Ising chain, with J₁, J₂, J₃, J₄, K, L and h

An infinite chain has spins σ = ±1. The energy is the sum over i of w = J₁σᵢ₋₁σᵢ + J₂σᵢ₋₂σᵢ + J₃σᵢ₋₃σᵢ + J₄σᵢ₋₄σᵢ + Kσᵢ₋₂σᵢ₋₁σᵢ + Lσᵢ₋₃σᵢ₋₂σᵢ₋₁σᵢ − hσᵢ. Bound the least energy per site, E₀, over all sequences, for (J₁, J₂, J₃, J₄, K, L, h) = (−2, 2, 1, 3, 2, 2, 2) and (3, 6, 5, 4, −1, −4, 2).

A sequence is a walk v → v′ on 16 states, the last four symbols, and w(x) is the cost of appending x. For any function u, u(v′) − u(v) telescopes, so E₀ ≥ min [w + u(v′) − u(v)] over all steps. Any cycle's mean cost is an upper bound, and the best u reaches the minimum mean cycle.

For (−2, 2, 1, 3, 2, 2, 2), no step is cheaper than appending + to −+−+, so E₀ ≥ −2 − 2 + 1 − 3 − 2 − 2 − 2 = −12. Howard's policy iteration chooses one step p from each state, at first the cheapest. It keeps the best cycle, reroutes the states that miss it, and solves u(v) = w − (cycle mean) + u(v′) along p. The next round takes the steps of least w + u(v′). The table gives each round's p, after rerouting, and its u.

v | w(+) | w(−) | p₁ | u₁ | p₂ | u₂ | p₃ | u₃
++++ | 6 | −6 | − | 0 | − | 0 | − | 0
+++− | 2 | −2 | − | 12/7 | − | 3/2 | − | 3/2
++−+ | −6 | 6 | + | 48/7 | + | 15/2 | + | 15/2
++−− | 6 | −6 | − | −4/7 | − | −1 | − | −1
+−++ | 0 | 0 | + | 60/7 | + | 9 | + | 9
+−+− | 4 | −4 | − | 52/7 | − | 11/2 | − | 11/2
+−−+ | −4 | 4 | + | 20/7 | + | 7/2 | + | 7/2
+−−− | 0 | 0 | + | 8/7 | − | 1/2 | − | 1/2
−+++ | 0 | 0 | + | 30/7 | + | 9/2 | + | 9/2
−++− | −4 | 4 | + | 50/7 | + | 8 | − | 15/2
−+−+ | −12 | 12 | + | 6/7 | + | 3/2 | + | 3/2
−+−− | 0 | 0 | + | 50/7 | − | 5 | − | 5
−−++ | −6 | 6 | + | 18/7 | + | 3 | + | 3
−−+− | −2 | 2 | + | 22/7 | + | 4 | + | 4
−−−+ | −10 | 10 | + | −22/7 | + | −5/2 | + | −5/2
−−−− | −6 | 6 | + | −34/7 | + | −4 | + | −4

Gaps are relative to the full range of the energy per site, from the minimum to the maximum mean cycle, 25/2.
Round 1: repeating (−−−++++) gives E₀ ≤ −30/7. A worst step, +−−− → −−−−, gives E₀ ≥ −34/7 − 8/7 = −6, a gap of 14%.
Round 2: repeating (−−−−++++) gives E₀ ≤ −9/2. The worst step, −++− → ++−−, gives E₀ ≥ 4 − 1 − 8 = −5, a gap of 4.0%.
Round 3: repeating (−−−−++++) gives E₀ ≤ −9/2. Take u = u₃. Then no excess Δ = w + u(v′) − u(v) + 9/2 is negative:

v | u | Δ(+) | Δ(−)
++++ | 0 | 21/2 | 0
+++− | 3/2 | 25/2 | 0
++−+ | 15/2 | 0 | 17/2
++−− | −1 | 15 | 0
+−++ | 9 | 0 | 3
+−+− | 11/2 | 9/2 | 0
+−−+ | 7/2 | 0 | 9
+−−− | 1/2 | 3/2 | 0
−+++ | 9/2 | 0 | 3/2
−++− | 15/2 | 1/2 | 0
−+−+ | 3/2 | 0 | 41/2
−+−− | 5 | 3 | 0
−−++ | 3 | 0 | 15
−−+− | 4 | 0 | 15/2
−−−+ | −5/2 | 0 | 21
−−−− | −4 | 0 | 21/2

Δ vanishes along −−−− → −−−+ → −−++ → −+++ → ++++ → +++− → ++−− → +−−− → −−−−, which repeats (++++−−−−), so E₀ = (J₁ − J₃ − 2J₄)/2 = −9/2. No other cycle ties. A cheapest fault, …(++++−−−−) +++−−−− (++++−−−−)…, pays 3/2 on −+++ → +++−. Now vary h ≥ 0 alone. As E₀ is concave, certificates at the crossings and limits (not shown) prove the whole table.

a ground state | E₀ | range
(+++−−−−) | (h − 32)/7 | 0 ≤ h ≤ 1/2
(++++−−−−) | −9/2 | 1/2 ≤ h ≤ 7/2
(++++−−−) | (−28 − h)/7 | 7/2 ≤ h ≤ 7
(++++−) | (−4 − 3h)/5 | 7 ≤ h ≤ 22
(+) | 8 − h | h ≥ 22

For (3, 6, 5, 4, −1, −4, 2), no step is cheaper than appending + to −−−+, so E₀ ≥ 3 − 6 − 5 − 4 + 1 − 4 − 2 = −17.

v | w(+) | w(−) | p₁ | u₁ | p₂ | u₂
++++ | 11 | −11 | − | −14 | − | −22/5
+++− | 15 | −15 | − | −9 | − | 0
++−+ | 9 | −9 | − | −2 | − | 38/5
++−− | −7 | 7 | + | 0 | + | 42/5
+−++ | 9 | −9 | − | −4 | − | 28/5
+−+− | −3 | 3 | − | 1 | − | 10
+−−+ | −9 | 9 | + | 1 | + | 44/5
+−−− | −9 | 9 | + | −10 | + | −8/5
−+++ | 3 | −3 | − | −6 | − | 18/5
−++− | 7 | −7 | − | −1 | − | 8
−+−+ | 1 | −1 | − | 6 | + | 66/5
−+−− | −15 | 15 | + | −8 | + | 2/5
−−++ | 1 | −1 | − | 4 | + | 56/5
−−+− | −11 | 11 | + | 1 | + | 44/5
−−−+ | −17 | 17 | + | −7 | + | 4/5
−−−− | −17 | 17 | + | −18 | + | −48/5

Gaps are relative to the full range, 118/5.
Round 1: repeating (++−−) gives E₀ ≤ −6. A worst step, −+−+ → +−++, gives E₀ ≥ 1 − 4 − 6 = −9, a gap of 13%.
Round 2: repeating (−+++−) gives E₀ ≤ −33/5. Take u = u₂. Then no excess Δ = w + u(v′) − u(v) + 33/5 is negative:

v | u | Δ(+) | Δ(−)
++++ | −22/5 | 88/5 | 0
+++− | 0 | 146/5 | 0
++−+ | 38/5 | 68/5 | 0
++−− | 42/5 | 0 | 18/5
+−++ | 28/5 | 68/5 | 0
+−+− | 10 | 34/5 | 0
+−−+ | 44/5 | 0 | 78/5
+−−− | −8/5 | 0 | 38/5
−+++ | 18/5 | 8/5 | 0
−++− | 8 | 66/5 | 0
−+−+ | 66/5 | 0 | 12/5
−+−− | 2/5 | 0 | 98/5
−−++ | 56/5 | 0 | 12/5
−−+− | 44/5 | 0 | 46/5
−−−+ | 4/5 | 0 | 158/5
−−−− | −48/5 | 0 | 118/5

Δ vanishes along ++−− → +−−+ → −−++ → −+++ → +++− → ++−−, which repeats (+++−−), so E₀ = (J₁ − 3J₂ − 3J₃ + J₄ + K + L − h)/5 = −33/5. No other cycle ties. A cheapest fault, …(+++−−) ++++−− (+++−−)…, pays 8/5 on −+++ → ++++. Now vary J₂ alone.

a ground state | E₀ | range
(+−) | J₂ − 8 | J₂ ≤ 21/8
(++++−−−) | (−35 − J₂)/7 | 21/8 ≤ J₂ ≤ 7/2
(++++−−) | (−13 − J₂)/3 | 7/2 ≤ J₂ ≤ 5
(+++−−) | (−15 − 3J₂)/5 | 5 ≤ J₂ ≤ 15/2
(++−−) | −J₂ | J₂ ≥ 15/2